Testing whether energies add for a linear-plus-cubic potential on the line

A particle on the line has H = −d²/dx² + V with V = 2|x|³ + |x| (ħ²/2m = 1). E₀ is its lowest energy among odd states. Writing ψ = xf(|x|) makes f a radial function in 3 dimensions, with ∇²f = f″ + 2f′/x and weight x². Below, x stands for |x|. Let e₁ and e₂ be the corresponding energies with V replaced by V₁ = x and by V₂ = 2x³. Prove or refute the claim E₀ ≥ e₁ + e₂.

Bounds are rounded outwards (lower ones down, upper ones up). Percentages and bounds on e₁ + e₂ come from the rounded numbers as printed.

Adding the two Hamiltonians counts the kinetic energy twice, so the claim is not automatic. For real W(x), integrating ‖f′ + Wf‖² by parts gives H = A†A + U, with A = d/dx + W and U = V + div W − W², where div W = W′ + 2W/x (it is enough to treat f that vanish near x = 0). As A†A ≥ 0, H ≥ inf U, and a number lies under U if the difference can be written with no negative term.

For V₁. With W = a, U = x − a² + 2a/x, and inf U is largest near a = 0.794. For W = 1,
  div W = 2/x and W² = 1
  U = x − 1 + 2/x
  x(U − 9/5) = x² − 14x/5 + 2 = (x − 7/5)² + 1/25 ≥ 0
so e₁ ≥ 9/5 = 1.8.

For V₂. With W = ax, U = 2x³ − a²x² + 3a, and inf U is largest near a = 1.68. For W = 5x/3,
  div W = 5 and W² = 25x²/9
  U = 2x³ − 25x²/9 + 5
  U − 25/6 = 2x³ − 25x²/9 + 5/6 = (x − 1)²(2x + 1/3) + (8/9)(x − 3/4)² ≥ 0
so e₂ ≥ 25/6 > 4.16.

For V. The state f = e^(−a²x²/2) has ⟨xⁿ⁺²⟩/⟨xⁿ⟩ = (n + 3)/(2a²) and ⟨x⟩ = 2/(√π·a), and kinetic energy 3a²/2. So ⟨H⟩ = 3a²/2 + 8/(√π·a³) + 2/(√π·a), which has a minimum near a = 1.39, and a = 4/3 gives E₀ ≤ 8/3 + 27/(8√π) + 3/(2√π) = 8/3 + 39/(8√π) < 5.42.

So E₀ ≤ 5.42 < 5.96 ≤ e₁ + e₂, and the claim is false. Numerically (uncertified) e₁ ≈ 2.338, e₂ ≈ 4.553 and E₀ ≈ 5.382, so the sum is off by 28% of the height above the bottom of the well.